Raising a lower bound one three-body moment at a time: two C–H σ bonds of diazirine with its C–H4 and C–H5 bonds stretched to 1.30 Å

Diazirine (CH₂N₂, SMILES C1N=N1, with its heavy atoms numbered from the left), with its C–H4 and C–H5 bonds stretched from 1.08 to 1.30 Å. We keep 4 electrons in 4 atom-centred combinations of RHF/def2-SVP orbitals, and freeze the other 18. They are 1 = sp(C→H4), 2 = s(H4), 3 = sp(C→H5), 4 = s(H5).

Let a_p and b_p remove an up and a down electron from orbital p, and E_pq = a_p†a_q + b_p†b_q. Then H = Σ h_pq E_pq + ½ Σ (pq|rs) (E_pq E_rs − δ_qr E_ps) is defined by these rounded integrals, with h_pq = h_qp and (pq|rs) = (qp|rs) = (rs|pq). Any others are set to zero. That can drop small repulsion integrals. With that and the rounding, this H is only a model of the active space. Energies are in millihartree.
h11 = −1895, h22 = −1453, h33 = −1895, h44 = −1453, h12 = −306, h13 = −147, h14 = −19, h23 = −19, h24 = −32, h34 = −306
(11|11) = 789, (11|22) = 453, (11|33) = 599, (11|44) = 325, (22|22) = 744, (22|33) = 325, (22|44) = 221, (33|33) = 789, (33|44) = 453, (44|44) = 744
(12|12) = 13, (13|13) = 50, (14|14) = 5, (23|23) = 5, (34|34) = 13
(11|12) = 2, (11|13) = 15, (11|14) = 22, (11|34) = −21, (22|12) = 16, (22|13) = 12, (22|14) = 13, (22|23) = −24, (22|34) = −6, (33|12) = −21, (33|13) = 15, (33|23) = 22, (33|34) = 2, (44|12) = −6, (44|13) = 12, (44|14) = −24, (44|23) = 13, (44|34) = 16
(12|13) = 3, (12|23) = −3, (13|14) = −6, (13|23) = −6, (13|34) = 3, (14|34) = −3

E₀ is the lowest energy of this finite-basis H for N↑ = 2 up and N↓ = 2 down electrons. Write u_p = a_p†a_p and d_p = b_p†b_p for the occupations. ⟨H⟩ is linear in the moments, the expectation values of normal-ordered products, which make up the reduced density matrices (RDMs). As H is real, we can take the state to be real, so that a product and its adjoint have the same moment. We also average every state over exchanging up and down, so that ⟨d1⟩ = ⟨u1⟩ and so on. Minimizing ⟨H⟩ over all values of the moments that meet a chosen set of necessary conditions is a semidefinite program, and gives a lower bound (the variational 2-RDM method, or bootstrap).

The N-representability conditions that we impose are:
- Sum rules: ⟨(N↑ − 2)X⟩ = ⟨(N↓ − 2)X⟩ = 0, where X is 1, a_p†a_q or b_p†b_q.
- Products of occupations have the moments of some probability distribution over determinants. Any other moment has the box bounds ±0.5.
- The square O†O has ⟨O†O⟩ ≥ 0 for every real combination O of the operators in a chosen basis, so that their moment matrix ⟨A†B⟩ is positive semidefinite. It has a block for each way of changing N↑ and N↓, up to exchanging them: a†a (with b†b and 1), a†b, aa, ba, a†a†, a†b†, a and a†. Complete blocks give the P (pair), Q (hole pair) and G (particle–hole) conditions.

This H is small enough to diagonalize, so we do that first. To make a trial state, we take the main kets of the exact lowest state, and optimize and round their amplitudes. This trial state, which we don't normalize, gives an upper bound. In its kets, pq creates the singlet pair a_p†b_q† + a_q†b_p†, and pp creates a_p†b_p†.
ψ = 50|12 34⟩ + 44|11 34⟩ + 44|12 33⟩ + 36|11 33⟩ + 34|11 44⟩ + 34|12 44⟩ + 34|22 33⟩ + 34|22 34⟩ + 21|22 44⟩ − 4|11 24⟩ − 4|24 33⟩ − 3|11 23⟩ − 3|14 33⟩ + 2|14 22⟩ + 2|23 44⟩ + |13 22⟩ + |13 24⟩ + |13 44⟩
Its energy is U ≈ −5347.759, and its correlation energy, counted from the determinant of its most occupied natural orbitals, is 40. The orbitals hold 1.09, 0.91, 1.09 and 0.91 electrons. By the gap we mean U minus the lower bound, and by a gain or loss a rise or fall of the lower bound.

Let T be a product that moves one or two electrons, and let Π project on a pattern of occupations of some spin orbitals that T leaves alone, its spectators. The Cauchy–Schwarz inequality gives |⟨ΠT⟩| ≤ √(⟨ΠT†T⟩⟨ΠTT†⟩), which is the condition from a 2×2 moment matrix. For T = a1†a2, say, T†T = u2(1 − u1) and TT† = u1(1 − u2). So the right side has the probabilities of the determinants that ΠT acts on and leads to, and our distribution gives both. With one spectator for a T that moves two electrons, or two for a T that moves one, the left sides for all the patterns share a single new three-body moment z: the average of T times the spectators' occupations. Each confines z to an interval, and if the intervals don't meet, the minimizer is ruled out.

We start with these operators in the basis:
Complete blocks: a†a†, a†b†
We also impose all these inequalities whose left sides have only one- and two-body moments: those with no spectator, and with one for a T that moves one electron, leaving out any whose ΠT vanishes on every determinant. The bound is then −5405.6.

At each step we add one three-body moment with its inequalities. A candidate's conflict is the highest lower end of its intervals minus the lowest upper end, which is never positive in a true state. We work it out for every new moment whose patterns can all occur. Where it is positive, we shortlist the moments with the largest conflicts, the best by a cheap score that uses ψ, and a few at random. We try each candidate by solving again, and keep the best. Those that we show or work through are picked afterwards: the winner, and a random sample of the others. Choices are made before rounding, and ties or very near ties are broken arbitrarily. Gains, losses and computed bounds follow from the rounded gaps, so a very small gain or loss shows as zero. Moments, matrix entries, weights and other diagnostics are each rounded from unrounded values, so they can disagree in the last digits, or show as zero when small. Numbers are computed in floating point unless they are called proved. Proved bounds are rounded outwards, and the windows between them come from the printed numbers, as do percentages. By the minimizer we mean the optimal moments, taken near their analytic centre if they aren't unique.

Step 1. The gap is 57.8. We try 17 candidates, and show 10.
The off-diagonal moments that lower the minimizer's energy most, relative to ψ, are ⟨a1†a3⟩ = 0.07 (0.03 in ψ; coefficient −588 in ⟨H⟩, counting every term with this moment), ⟨d4a1†a4⟩ = 0.05 (0.00 in ψ; coefficient −96 in ⟨H⟩), ⟨d2a2†a3⟩ = 0.05 (0.00 in ψ; coefficient −96 in ⟨H⟩) and ⟨d1a1†a4⟩ = −0.05 (0.01 in ψ; coefficient 88 in ⟨H⟩).
The minimizer's likeliest determinants, leaving out mirror images, have these probabilities (and in ψ): u1u4d2d3 0.14 (0.091), u1u3d2d4 0.13 (0.095), u2u3d2d3 0.12 (0.044), u1u4d1d4 0.12 (0.044), u1u3d2d3 0.043 (0.073), u1u3d1d4 0.043 (0.073), u2u4d2d4 0.0078 (0.017).
(a) Take T = a1†a3 and z = ⟨u4d1T⟩. The minimizer has ⟨T⟩ = 0.071 (0.03 in ψ; coefficient −588 in ⟨H⟩), ⟨d1T⟩ = 0.068 (0.02 in ψ; coefficient 60 in ⟨H⟩) and ⟨u4T⟩ = 0.036 (0.016 in ψ; coefficient 60 in ⟨H⟩).
For u4 = 1 and d1 = 1, |z| ≤ √(0.0046 × 0.163) = 0.027.
For u4 = 1 and d1 = 0, |⟨u4T⟩ − z| ≤ √(0.00023 × 0.15) = 0.006, so 0.030 ≤ z ≤ 0.042.
For u4 = 0 and d1 = 1, |⟨d1T⟩ − z| ≤ √(0.18 × 0.00035) = 0.008, so 0.060 ≤ z ≤ 0.076.
For u4 = 0 and d1 = 0, |⟨T⟩ − ⟨d1T⟩ − ⟨u4T⟩ + z| ≤ √(0.128 × 0.0045) = 0.024, so 0.009 ≤ z ≤ 0.057.
The conflict is 0.033, and adding z gains 1.6.
(b) Take T = a2†a3 and z = ⟨u4d2T⟩. The minimizer has ⟨T⟩ = −0.005 (−0.0025 in ψ; coefficient −76 in ⟨H⟩), ⟨d2T⟩ = 0.052 (0.00 in ψ; coefficient −96 in ⟨H⟩) and ⟨u4T⟩ = 0.023 (0.014 in ψ; coefficient 52 in ⟨H⟩).
For u4 = 1 and d2 = 1, |z| ≤ √(0.0047 × 0.015) = 0.008.
For u4 = 1 and d2 = 0, |⟨u4T⟩ − z| ≤ √(0.00013 × 0.13) = 0.004, so 0.019 ≤ z ≤ 0.027.
For u4 = 0 and d2 = 1, |⟨d2T⟩ − z| ≤ √(0.17 × 0) = 0.000, so 0.052 ≤ z ≤ 0.052.
For u4 = 0 and d2 = 0, |⟨T⟩ − ⟨d2T⟩ − ⟨u4T⟩ + z| ≤ √(0.050 × 0.0048) = 0.015, so 0.065 ≤ z ≤ 0.095.
The conflict is 0.057, and adding z gains 5.2.
Other candidates:
T | spectators | conflict | gain
a1†a3 | u2, d1 | 0.032 | 1.6
a1†a3 | u2, d2 | 0.033 | 1.5
a1†a3 | u2, d4 | 0.033 | 1.5
a1†a3 | u4, d2 | 0.033 | 1.5
a1†a3 | u4, d3 | 0.032 | 1.6
a1†a3 | u4, d4 | 0.033 | 1.5
a1†a4 | d1, d2 | 0.060 | 2.2
a1†b1†b2a2 | u4 | 0.043 | 7.5
We keep T = a1†b1†b2a2 with spectator u4.

Step 2. The gap is 50.3. We try 17 candidates, and show 8.
(a) Take T = a1†a3 and z = ⟨u4d3T⟩. The minimizer has ⟨T⟩ = 0.067 (0.032 in ψ; coefficient −588 in ⟨H⟩), ⟨u4T⟩ = 0.030 (0.016 in ψ; coefficient 60 in ⟨H⟩) and ⟨d3T⟩ = 0.069 (0.02 in ψ; coefficient 60 in ⟨H⟩).
For u4 = 1 and d3 = 1, |z| ≤ √(0 × 0.18) = 0.000.
For u4 = 1 and d3 = 0, |⟨u4T⟩ − z| ≤ √(0.0047 × 0.119) = 0.024, so 0.006 ≤ z ≤ 0.054.
For u4 = 0 and d3 = 1, |⟨d3T⟩ − z| ≤ √(0.140 × 0.0049) = 0.026, so 0.043 ≤ z ≤ 0.095.
For u4 = 0 and d3 = 0, |⟨T⟩ − ⟨u4T⟩ − ⟨d3T⟩ + z| ≤ √(0.15 × 0.00036) = 0.007, so 0.025 ≤ z ≤ 0.039.
The conflict is 0.043, and adding z gains 1.7.
(b) Take T = a2†a3 and z = ⟨u1d2T⟩. The minimizer has ⟨T⟩ = −0.014 (−0.002 in ψ; coefficient −76 in ⟨H⟩), ⟨u1T⟩ = −0.030 (−0.016 in ψ; coefficient −12 in ⟨H⟩) and ⟨d2T⟩ = 0.077 (0.00 in ψ; coefficient −96 in ⟨H⟩).
For u1 = 1 and d2 = 1, |z| ≤ √(0.17 × 0) = 0.000.
For u1 = 1 and d2 = 0, |⟨u1T⟩ − z| ≤ √(0.068 × 0.0052) = 0.019, so −0.049 ≤ z ≤ −0.011.
For u1 = 0 and d2 = 1, |⟨d2T⟩ − z| ≤ √(0.0047 × 0.038) = 0.013, so 0.064 ≤ z ≤ 0.090.
For u1 = 0 and d2 = 0, |⟨T⟩ − ⟨u1T⟩ − ⟨d2T⟩ + z| ≤ √(0 × 0.12) = 0.000, so 0.061 ≤ z ≤ 0.061.
The conflict is 0.075, and adding z gains 4.9.
Other candidates:
T | spectators | conflict | gain
a1†a3 | u2, d1 | 0.043 | 1.8
a1†a3 | u2, d4 | 0.037 | 1.0
a1†a3 | u4, d1 | 0.043 | 1.8
a1†a4 | d3, d4 | 0.062 | 1.2
a2†a4 | u3, d2 | 0.050 | 1.4
a1†b2†b1a4 | u3 | 0.029 | 0.3
We keep T = a2†a3 with spectators u1 and d2.

Step 3. The gap is 45.4. We try 17 candidates, and show 7.
Off the diagonal, the energy is lowered most by ⟨a1†a3⟩ = 0.056 (0.032 in ψ; coefficient −588 in ⟨H⟩), ⟨d4a1†a4⟩ = 0.09 (0.00 in ψ; coefficient −96 in ⟨H⟩), ⟨d1a1†a4⟩ = −0.07 (0.01 in ψ; coefficient 88 in ⟨H⟩) and ⟨a1†b3†b1a3⟩ = −0.07 (0.00 in ψ; coefficient 100 in ⟨H⟩).
(a) Take T = a1†a3 and z = ⟨u2d4T⟩. The minimizer has ⟨T⟩ = 0.056 (0.032 in ψ; coefficient −588 in ⟨H⟩), ⟨u2T⟩ = 0.031 (0.016 in ψ; coefficient 60 in ⟨H⟩) and ⟨d4T⟩ = −0.048 (0.01 in ψ; coefficient 48 in ⟨H⟩).
For u2 = 1 and d4 = 1, |z| ≤ √(0.133 × 0.0049) = 0.026.
For u2 = 1 and d4 = 0, |⟨u2T⟩ − z| ≤ √(0.15 × 0.00019) = 0.005, so 0.026 ≤ z ≤ 0.036.
For u2 = 0 and d4 = 1, |⟨d4T⟩ − z| ≤ √(0.00000052 × 0.10) = 0.000, so −0.048 ≤ z ≤ −0.048.
For u2 = 0 and d4 = 0, |⟨T⟩ − ⟨u2T⟩ − ⟨d4T⟩ + z| ≤ √(0.0041 × 0.175) = 0.027, so −0.100 ≤ z ≤ −0.046.
The conflict is 0.074, and adding z gains 5.1.
(b) Take T = a1†a4 and z = ⟨u2d4T⟩. The minimizer has ⟨T⟩ = −0.001 (−0.0025 in ψ; coefficient −76 in ⟨H⟩), ⟨u2T⟩ = 0.020 (0.014 in ψ; coefficient 52 in ⟨H⟩) and ⟨d4T⟩ = 0.092 (0.00 in ψ; coefficient −96 in ⟨H⟩).
For u2 = 1 and d4 = 1, |z| ≤ √(0.047 × 0.0049) = 0.015.
For u2 = 1 and d4 = 0, |⟨u2T⟩ − z| ≤ √(0.13 × 0.00019) = 0.005, so 0.015 ≤ z ≤ 0.025.
For u2 = 0 and d4 = 1, |⟨d4T⟩ − z| ≤ √(0.00000052 × 0.18) = 0.000, so 0.092 ≤ z ≤ 0.092.
For u2 = 0 and d4 = 0, |⟨T⟩ − ⟨u2T⟩ − ⟨d4T⟩ + z| ≤ √(0.0041 × 0.082) = 0.018, so 0.095 ≤ z ≤ 0.131.
The conflict is 0.080, and adding z gains 9.1.
Other candidates:
T | spectators | conflict | gain
a1†a3 | u4, d4 | 0.074 | 5.1
a1†a3 | d3, d4 | 0.064 | 4.3
a2†a4 | u3, d4 | 0.046 | 1.6
a2†a4 | d3, d4 | 0.070 | 1.3
a1†b4†b3a4 | u2 | 0.10 | 3.4
We keep T = a1†a4 with spectators u2 and d4.

Step 4. The gap is 36.3. We try 17 candidates, and show 10.
The minimizer's likeliest determinants, leaving out mirror images, have these probabilities (and in ψ): u1u3d2d4 0.11 (0.095), u1u4d2d3 0.10 (0.091), u1u4d1d4 0.10 (0.044), u1u3d2d3 0.074 (0.073), u2u3d2d3 0.062 (0.044), u1u3d1d4 0.061 (0.073), u2u3d2d4 0.037 (0.044).
(a) Take T = a1†a2 and z = ⟨d1d4T⟩. The minimizer has ⟨T⟩ = 0.4760 (0.482 in ψ; coefficient −1224 in ⟨H⟩), ⟨d1T⟩ = 0.2669 (0.2698 in ψ; coefficient 8 in ⟨H⟩) and ⟨d4T⟩ = 0.2116 (0.218 in ψ; coefficient −24 in ⟨H⟩).
For d1 = 1 and d4 = 1, |z| ≤ √(0.1203 × 0.1591) = 0.1383.
For d1 = 1 and d4 = 0, |⟨d1T⟩ − z| ≤ √(0.1812 × 0.07714) = 0.1182, so 0.1487 ≤ z ≤ 0.3851.
For d1 = 0 and d4 = 1, |⟨d4T⟩ − z| ≤ √(0.05175 × 0.1281) = 0.0814, so 0.1302 ≤ z ≤ 0.2930.
For d1 = 0 and d4 = 0, |⟨T⟩ − ⟨d1T⟩ − ⟨d4T⟩ + z| ≤ √(0.09826 × 0.1734) = 0.1305, so −0.1280 ≤ z ≤ 0.1330.
The conflict is 0.0157, and adding z gains 1.9.
(b) Take T = a1†a2 and z = ⟨d2d4T⟩. The minimizer has ⟨T⟩ = 0.4760 (0.482 in ψ; coefficient −1224 in ⟨H⟩), ⟨d2T⟩ = 0.2129 (0.2121 in ψ; coefficient 64 in ⟨H⟩) and ⟨d4T⟩ = 0.2116 (0.218 in ψ; coefficient −24 in ⟨H⟩).
For d2 = 1 and d4 = 1, |z| ≤ √(0.05175 × 0.1280) = 0.0814.
For d2 = 1 and d4 = 0, |⟨d2T⟩ − z| ≤ √(0.09826 × 0.1741) = 0.1308, so 0.0821 ≤ z ≤ 0.3437.
For d2 = 0 and d4 = 1, |⟨d4T⟩ − z| ≤ √(0.1203 × 0.1592) = 0.1384, so 0.0732 ≤ z ≤ 0.3500.
For d2 = 0 and d4 = 0, |⟨T⟩ − ⟨d2T⟩ − ⟨d4T⟩ + z| ≤ √(0.1812 × 0.07647) = 0.1177, so −0.1692 ≤ z ≤ 0.0662.
The conflict is 0.0159, and adding z gains 2.3.
Other candidates:
T | spectators | conflict | gain
a1†a2 | u3, d1 | 0.013 | 1.3
a1†a2 | u4, d1 | 0.013 | 1.3
a1†a2 | u4, d2 | 0.013 | 1.1
a1†a2 | d1, d3 | 0.012 | 1.7
a1†a2 | d2, d3 | 0.012 | 1.7
a1†a4 | u3, d1 | 0.015 | 0.2
a1†a4 | d3, d4 | 0.040 | 0.7
a2†b2†b4a4 | u1 | 0.030 | 0.4
We keep T = a1†a2 with spectators d2 and d4.

Step 5. The gap is 34.0. We try 17 candidates, and show 10.
Off the diagonal, the energy is lowered most by ⟨a1†a3⟩ = 0.049 (0.032 in ψ; coefficient −588 in ⟨H⟩), ⟨a1†b3†b1a3⟩ = −0.09 (0.00 in ψ; coefficient 100 in ⟨H⟩), ⟨a1†b1†b3a3⟩ = −0.05 (0.00 in ψ; coefficient 100 in ⟨H⟩) and ⟨d1a1†a4⟩ = −0.05 (0.01 in ψ; coefficient 88 in ⟨H⟩).
Take T = a1†b1†b3a3 and z = ⟨u2T⟩. The minimizer has ⟨T⟩ = −0.054 (0.00 in ψ; coefficient 100 in ⟨H⟩).
For u2 = 1, |z| ≤ √(0.075 × 0.00062) = 0.007.
For u2 = 0, |⟨T⟩ − z| ≤ √(0.0000091 × 0.074) = 0.001, so −0.055 ≤ z ≤ −0.053.
The conflict is 0.046, and adding z gains 2.7.
Other candidates:
T | spectators | conflict | gain
a1†a3 | u4, d4 | 0.0081 | 0.0
a2†a3 | d1, d2 | 0.047 | 1.3
a1†a2†a4a3 | d4 | 0.00043 | 0.0
a3†a4 | d1, d3 | 0.0093 | 1.0
a3†a4 | d2, d4 | 0.011 | 1.6
a1†b1†b3a3 | u4 | 0.046 | 2.7
a1†b1†b4a3 | u2 | 0.043 | 2.3
a1†b1†b4a3 | u4 | 0.043 | 2.3
a1†b3†b1a3 | u2 | 0.039 | 1.3
We keep T = a1†b1†b3a3 with spectator u2.

Step 6. The gap is 31.3. We try 17 candidates, and show 7.
(a) Take T = a1†b4†b3a4 and z = ⟨u3T⟩. The minimizer has ⟨T⟩ = −0.0335 (−0.002 in ψ; coefficient −12 in ⟨H⟩).
For u3 = 1, |z| ≤ √(0.000738 × 0.163) = 0.0110.
For u3 = 0, |⟨T⟩ − z| ≤ √(0.122 × 0.000889) = 0.0104, so −0.0439 ≤ z ≤ −0.0231.
The conflict is 0.0121, and adding z gains 0.0.
(b) Take T = a2†b4†b2a4 and z = ⟨u1T⟩. The minimizer has ⟨T⟩ = 0.108 (0.00 in ψ; coefficient 0 in ⟨H⟩).
For u1 = 1, |z| ≤ √(0.109 × 0.0055) = 0.024.
For u1 = 0, |⟨T⟩ − z| ≤ √(0.0054 × 0.109) = 0.024, so 0.084 ≤ z ≤ 0.132.
The conflict is 0.060, and adding z gains 0.5.
Other candidates:
T | spectators | conflict | gain
a1†a4 | d1, d2 | 0.038 | 0.6
a2†a3 | d3, d4 | 0.045 | 1.3
a3†a4 | u1, d4 | 0.011 | 3.5
a3†a4 | u2, d4 | 0.011 | 3.5
a1†a3†a4a2 | d2 | 0.011 | 0.9
We keep T = a3†a4 with spectators u1 and d4.

Step 7. The gap is 27.75. We try 17 candidates, and show 9.
Off the diagonal, the energy is lowered most by ⟨a1†a3⟩ = 0.050 (0.032 in ψ; coefficient −588 in ⟨H⟩), ⟨a1†b3†b1a3⟩ = −0.10 (0.00 in ψ; coefficient 100 in ⟨H⟩), ⟨d1a1†a4⟩ = −0.05 (0.01 in ψ; coefficient 88 in ⟨H⟩) and ⟨d3a2†a3⟩ = −0.04 (0.01 in ψ; coefficient 88 in ⟨H⟩).
The minimizer's likeliest determinants, leaving out mirror images, have these probabilities (and in ψ): u1u3d2d4 0.10 (0.095), u1u4d2d3 0.093 (0.091), u1u3d1d4 0.071 (0.073), u1u3d2d3 0.068 (0.073), u2u3d2d3 0.057 (0.044), u1u4d1d4 0.050 (0.044), u1u4d2d4 0.044 (0.044).
Take T = a1†b3†b1a3 and z = ⟨u2T⟩. The minimizer has ⟨T⟩ = −0.097 (0.00 in ψ; coefficient 100 in ⟨H⟩).
For u2 = 1, |z| ≤ √(0.093 × 0.0045) = 0.020.
For u2 = 0, |⟨T⟩ − z| ≤ √(0.0045 × 0.093) = 0.020, so −0.117 ≤ z ≤ −0.077.
The conflict is 0.057, and adding z gains 2.51.
Other candidates:
T | spectators | conflict | gain
a1†a2 | u3, d2 | 0.0052 | 0.43
a1†a2 | d1, d2 | 0.0012 | 0.05
a1†a4 | u2, d1 | 0.031 | 0.41
a1†a4 | d1, d2 | 0.042 | 0.87
a2†a3 | d3, d4 | 0.048 | 1.08
a3†a4 | d2, d3 | 0.0088 | 0.74
a1†b1†b4a3 | u4 | 0.032 | 1.02
a2†b4†b2a4 | u3 | 0.052 | 0.56
We keep T = a1†b3†b1a3 with spectator u2.

Step 8. The gap is 25.24. We try 17 candidates, and show 10.
(a) Take T = a1†a4 and z = ⟨d1d2T⟩. The minimizer has ⟨T⟩ = −0.008 (−0.002 in ψ; coefficient −76 in ⟨H⟩), ⟨d1T⟩ = −0.054 (0.01 in ψ; coefficient 88 in ⟨H⟩) and ⟨d2T⟩ = −0.017 (−0.007 in ψ; coefficient 52 in ⟨H⟩).
For d1 = 1 and d2 = 1, |z| ≤ √(0.0056 × 0.000075) = 0.001.
For d1 = 1 and d2 = 0, |⟨d1T⟩ − z| ≤ √(0.141 × 0.1059) = 0.122, so −0.176 ≤ z ≤ 0.068.
For d1 = 0 and d2 = 1, |⟨d2T⟩ − z| ≤ √(0.0531 × 0.168) = 0.094, so −0.111 ≤ z ≤ 0.077.
For d1 = 0 and d2 = 0, |⟨T⟩ − ⟨d1T⟩ − ⟨d2T⟩ + z| ≤ √(0.000054 × 0.0056) = 0.001, so −0.064 ≤ z ≤ −0.062.
The conflict is 0.061, and adding z gains 1.12.
(b) Take T = a2†a3 and z = ⟨d1d2T⟩. The minimizer has ⟨T⟩ = −0.010 (−0.002 in ψ; coefficient −76 in ⟨H⟩), ⟨d1T⟩ = 0.045 (0.00 in ψ; coefficient 0 in ⟨H⟩) and ⟨d2T⟩ = 0.020 (0.001 in ψ; coefficient −96 in ⟨H⟩).
For d1 = 1 and d2 = 1, |z| ≤ √(0.0057 × 0.000011) = 0.000.
For d1 = 1 and d2 = 0, |⟨d1T⟩ − z| ≤ √(0.1045 × 0.142) = 0.122, so −0.077 ≤ z ≤ 0.167.
For d1 = 0 and d2 = 1, |⟨d2T⟩ − z| ≤ √(0.169 × 0.0518) = 0.094, so −0.074 ≤ z ≤ 0.114.
For d1 = 0 and d2 = 0, |⟨T⟩ − ⟨d1T⟩ − ⟨d2T⟩ + z| ≤ √(0.000085 × 0.0056) = 0.001, so 0.074 ≤ z ≤ 0.076.
The conflict is 0.074, and adding z gains 1.38.
Other candidates:
T | spectators | conflict | gain
a1†a2 | u3, d1 | 0.0060 | 0.59
a2†a3 | d3, d4 | 0.074 | 1.38
a2†a4 | u1, d4 | 0.0042 | 0.01
a3†a4 | d2, d3 | 0.0083 | 0.53
a1†b2†b1a3 | u2 | 0.048 | 0.57
a1†b2†b1a3 | u4 | 0.048 | 0.57
a1†b2†b3a4 | u2 | 0.058 | 1.18
a1†b3†b2a3 | u4 | 0.019 | 0.73
We keep T = a2†a3 with spectators d1 and d2.

Step 9. The gap is 23.86. We try 19 candidates, and show 7.
Off the diagonal, the energy is lowered most by ⟨a1†a3⟩ = 0.056 (0.032 in ψ; coefficient −588 in ⟨H⟩), ⟨d1a1†a4⟩ = −0.08 (0.01 in ψ; coefficient 88 in ⟨H⟩), ⟨a1†b3†b1a3⟩ = −0.05 (0.00 in ψ; coefficient 100 in ⟨H⟩) and ⟨d3a2†a3⟩ = −0.018 (0.005 in ψ; coefficient 88 in ⟨H⟩).
(a) Take T = a1†a3 and z = ⟨u2d1T⟩. The minimizer has ⟨T⟩ = 0.056 (0.032 in ψ; coefficient −588 in ⟨H⟩), ⟨d1T⟩ = 0.073 (0.02 in ψ; coefficient 60 in ⟨H⟩) and ⟨u2T⟩ = 0.026 (0.016 in ψ; coefficient 60 in ⟨H⟩).
For u2 = 1 and d1 = 1, |z| ≤ √(0.16 × 0.00106) = 0.013.
For u2 = 1 and d1 = 0, |⟨u2T⟩ − z| ≤ √(0.101 × 0.0053) = 0.023, so 0.003 ≤ z ≤ 0.049.
For u2 = 0 and d1 = 1, |⟨d1T⟩ − z| ≤ √(0.0053 × 0.128) = 0.026, so 0.047 ≤ z ≤ 0.099.
For u2 = 0 and d1 = 0, |⟨T⟩ − ⟨d1T⟩ − ⟨u2T⟩ + z| ≤ √(0.00113 × 0.13) = 0.012, so 0.031 ≤ z ≤ 0.055.
The conflict is 0.034, and adding z gains 1.53.
(b) Take T = a1†a4 and z = ⟨d1d2T⟩. The minimizer has ⟨T⟩ = −0.008 (−0.002 in ψ; coefficient −76 in ⟨H⟩), ⟨d1T⟩ = −0.085 (0.01 in ψ; coefficient 88 in ⟨H⟩) and ⟨d2T⟩ = −0.021 (−0.007 in ψ; coefficient 52 in ⟨H⟩).
For d1 = 1 and d2 = 1, |z| ≤ √(0.0053 × 0.000059) = 0.001.
For d1 = 1 and d2 = 0, |⟨d1T⟩ − z| ≤ √(0.140 × 0.1051) = 0.121, so −0.206 ≤ z ≤ 0.036.
For d1 = 0 and d2 = 1, |⟨d2T⟩ − z| ≤ √(0.0525 × 0.169) = 0.094, so −0.115 ≤ z ≤ 0.073.
For d1 = 0 and d2 = 0, |⟨T⟩ − ⟨d1T⟩ − ⟨d2T⟩ + z| ≤ √(0.000037 × 0.0053) = 0.000, so −0.098 ≤ z ≤ −0.098.
The conflict is 0.097, and adding z gains 3.37.
Other candidates:
T | spectators | conflict | gain
a1†a3 | d1, d2 | 0.028 | 0.56
a1†a4 | u2, d1 | 0.060 | 1.44
a1†a4 | d3, d4 | 0.10 | 3.37
a1†b2†b3a4 | d4 | 0.065 | 1.21
a1†b3†b4a3 | u2 | 0.078 | 1.87
We keep T = a1†a4 with spectators d1 and d2.

Step 10. The gap is 20.49. We try 20 candidates, and show 11.
The minimizer's likeliest determinants, leaving out mirror images, have these probabilities (and in ψ): u1u3d2d4 0.11 (0.095), u1u4d2d3 0.10 (0.091), u1u3d1d4 0.068 (0.073), u2u3d2d3 0.067 (0.044), u1u3d2d3 0.066 (0.073), u1u4d1d4 0.065 (0.044), u1u3d1d3 0.035 (0.049).
(a) Take T = a1†a4 and z = ⟨u2d2T⟩. The minimizer has ⟨T⟩ = −0.003 (−0.0025 in ψ; coefficient −76 in ⟨H⟩), ⟨u2T⟩ = 0.018 (0.014 in ψ; coefficient 52 in ⟨H⟩) and ⟨d2T⟩ = 0.033 (−0.01 in ψ; coefficient 52 in ⟨H⟩).
For u2 = 1 and d2 = 1, |z| ≤ √(0.051 × 0.000038) = 0.001.
For u2 = 1 and d2 = 0, |⟨u2T⟩ − z| ≤ √(0.137 × 0.0051) = 0.026, so −0.008 ≤ z ≤ 0.044.
For u2 = 0 and d2 = 1, |⟨d2T⟩ − z| ≤ √(0.0054 × 0.173) = 0.031, so 0.002 ≤ z ≤ 0.064.
For u2 = 0 and d2 = 0, |⟨T⟩ − ⟨u2T⟩ − ⟨d2T⟩ + z| ≤ √(0.000028 × 0.10) = 0.002, so 0.052 ≤ z ≤ 0.056.
The conflict is 0.051, and adding z gains 1.04.
(b) Take T = a2†a3 and z = ⟨u4d4T⟩. The minimizer has ⟨T⟩ = −0.010 (−0.002 in ψ; coefficient −76 in ⟨H⟩), ⟨u4T⟩ = 0.015 (0.0137 in ψ; coefficient 52 in ⟨H⟩) and ⟨d4T⟩ = 0.019 (−0.007 in ψ; coefficient 52 in ⟨H⟩).
For u4 = 1 and d4 = 1, |z| ≤ √(0.000028 × 0.051) = 0.001.
For u4 = 1 and d4 = 0, |⟨u4T⟩ − z| ≤ √(0.0054 × 0.138) = 0.027, so −0.012 ≤ z ≤ 0.042.
For u4 = 0 and d4 = 1, |⟨d4T⟩ − z| ≤ √(0.174 × 0.0051) = 0.030, so −0.011 ≤ z ≤ 0.049.
For u4 = 0 and d4 = 0, |⟨T⟩ − ⟨u4T⟩ − ⟨d4T⟩ + z| ≤ √(0.10 × 0.000038) = 0.002, so 0.042 ≤ z ≤ 0.046.
The conflict is 0.041, and adding z gains 0.80.
Other candidates:
T | spectators | conflict | gain
a1†a3 | u2, d1 | 0.014 | 0.33
a1†a3 | u2, d3 | 0.019 | 0.47
a1†a3 | u2, d4 | 0.020 | 0.46
a1†a3 | u4, d3 | 0.019 | 0.47
a1†a4 | u3, d1 | 0.020 | 0.17
a1†a4 | u3, d2 | 0.051 | 1.04
a1†b2†b3a4 | d4 | 0.058 | 0.69
a1†b2†b4a3 | u2 | 0.060 | 0.75
a1†b2†b4a3 | u4 | 0.060 | 0.75
We keep T = a1†a4 with spectators u2 and d2.

Step 11. The gap is 19.45. We try 21 candidates, and show 9.
Off the diagonal, the energy is lowered most by ⟨a1†a3⟩ = 0.054 (0.032 in ψ; coefficient −588 in ⟨H⟩), ⟨a1†b3†b1a3⟩ = −0.04 (0.00 in ψ; coefficient 100 in ⟨H⟩), ⟨d3a2†a3⟩ = −0.028 (0.005 in ψ; coefficient 88 in ⟨H⟩) and ⟨a1†b1†b3a3⟩ = −0.018 (0.001 in ψ; coefficient 100 in ⟨H⟩).
(a) Take T = a2†a3 and z = ⟨u1d1T⟩. The minimizer has ⟨T⟩ = −0.0075 (−0.002 in ψ; coefficient −76 in ⟨H⟩), ⟨u1T⟩ = −0.0226 (−0.016 in ψ; coefficient −12 in ⟨H⟩) and ⟨d1T⟩ = −0.0218 (−0.004 in ψ; coefficient 0 in ⟨H⟩).
For u1 = 1 and d1 = 1, |z| ≤ √(0.1038 × 0.00118) = 0.0111.
For u1 = 1 and d1 = 0, |⟨u1T⟩ − z| ≤ √(0.1712 × 0.00394) = 0.0260, so −0.0486 ≤ z ≤ 0.0034.
For u1 = 0 and d1 = 1, |⟨d1T⟩ − z| ≤ √(0.00394 × 0.1377) = 0.0233, so −0.0451 ≤ z ≤ 0.0015.
For u1 = 0 and d1 = 0, |⟨T⟩ − ⟨u1T⟩ − ⟨d1T⟩ + z| ≤ √(0.00122 × 0.0506) = 0.0079, so −0.0448 ≤ z ≤ −0.0290.
The conflict is 0.0179, and adding z gains 1.21.
(b) Take T = a3†a4 and z = ⟨d2d4T⟩. The minimizer has ⟨T⟩ = 0.4759 (0.482 in ψ; coefficient −1224 in ⟨H⟩), ⟨d2T⟩ = 0.2100 (0.218 in ψ; coefficient −24 in ⟨H⟩) and ⟨d4T⟩ = 0.2110 (0.2121 in ψ; coefficient 64 in ⟨H⟩).
For d2 = 1 and d4 = 1, |z| ≤ √(0.05137 × 0.1369) = 0.0839.
For d2 = 1 and d4 = 0, |⟨d2T⟩ − z| ≤ √(0.1319 × 0.1309) = 0.1314, so 0.0786 ≤ z ≤ 0.3414.
For d2 = 0 and d4 = 1, |⟨d4T⟩ − z| ≤ √(0.09589 × 0.1678) = 0.1268, so 0.0842 ≤ z ≤ 0.3378.
For d2 = 0 and d4 = 0, |⟨T⟩ − ⟨d2T⟩ − ⟨d4T⟩ + z| ≤ √(0.1727 × 0.1022) = 0.1329, so −0.1878 ≤ z ≤ 0.0780.
The conflict is 0.0062, and adding z gains 0.25.
Other candidates:
T | spectators | conflict | gain
a1†a3 | u2, d3 | 0.018 | 0.40
a2†a3 | u4, d4 | 0.034 | 0.65
a2†a4 | d1, d2 | 0.00074 | 0.00
a3†a4 | u2, d3 | 0.0017 | 0.06
a1†b2†b3a3 | u4 | 0.032 | 0.74
a1†b2†b3a4 | d1 | 0.048 | 0.48
a1†b2†b4a3 | u4 | 0.048 | 0.47
We keep T = a2†a3 with spectators u1 and d1.

Step 12. The gap is 18.24. We try 20 candidates, and show 11.
(a) Take T = a1†b2†b3a3 and z = ⟨u2T⟩. The minimizer has ⟨T⟩ = 0.044 (0.00 in ψ; coefficient −24 in ⟨H⟩).
For u2 = 1, |z| ≤ √(0.065 × 0.00030) = 0.004.
For u2 = 0, |⟨T⟩ − z| ≤ √(0.00026 × 0.032) = 0.003, so 0.041 ≤ z ≤ 0.047.
The conflict is 0.037, and adding z gains 0.99.
(b) Take T = a1†b2†b3a4 and z = ⟨d4T⟩. The minimizer has ⟨T⟩ = −0.060 (0.00 in ψ; coefficient 0 in ⟨H⟩).
For d4 = 1, |z| ≤ √(0.00026 × 0.11) = 0.005.
For d4 = 0, |⟨T⟩ − z| ≤ √(0.11 × 0.00030) = 0.006, so −0.066 ≤ z ≤ −0.054.
The conflict is 0.049, and adding z gains 0.58.
Other candidates:
T | spectators | conflict | gain
a1†a2 | u4, d1 | 0.0030 | 0.17
a1†a3 | u2, d4 | 0.015 | 0.23
a2†a3 | u1, d4 | 0.029 | 0.48
a3†a4 | d1, d4 | 0.0073 | 0.46
a3†a4 | d2, d3 | 0.0074 | 0.39
a1†b2†b3a4 | u2 | 0.049 | 0.58
a1†b2†b3a4 | d1 | 0.049 | 0.58
a1†b2†b4a3 | u2 | 0.047 | 0.53
a1†b3†b2a2 | d4 | 0.0021 | 0.01
We keep T = a1†b2†b3a3 with spectator u2.

With 12 three-body moments, the bound is −5365.01 and the gap is 17.25. We stop here to keep the program small. This is what each of the earlier moments is now worth:
T | spectators | gain when added | loss if removed now
a1†b1†b2a2 | u4 | 7.5 | 0.07
a2†a3 | u1, d2 | 4.9 | 0.00
a1†a4 | u2, d4 | 9.1 | 5.00
a1†a2 | d2, d4 | 2.3 | 8.18
a1†b1†b3a3 | u2 | 2.7 | 1.65
a3†a4 | u1, d4 | 3.5 | 6.99
a1†b3†b1a3 | u2 | 2.51 | 4.79
a2†a3 | d1, d2 | 1.38 | 4.21
a1†a4 | d1, d2 | 3.37 | 3.07
a1†a4 | u2, d2 | 1.04 | 0.59
a2†a3 | u1, d1 | 1.21 | 1.46
Adding all the 228 other such moments whose patterns can all occur would leave a gap of 10.83.
For comparison, complete P, Q and G conditions with our distribution over determinants but none of these inequalities would leave a gap of 1.097. Adding the T1 and T2 conditions as well, ⟨O†O + OO†⟩ ≥ 0 for every cubic O, would leave 0.333.

The sum-of-squares certificate for the conditions that we chose, rounded to rational numbers and verified in exact arithmetic, proves E₀ ≥ −5365.02.

With the trial state, we have proved −5365.02 ≤ E₀ ≤ −5347.75, a window of 17.27, or 43% of ψ's correlation energy. Our earlier diagonalization gave E₀ ≈ −5348.09, so the lower bound is off by 16.93 and the upper by 0.34.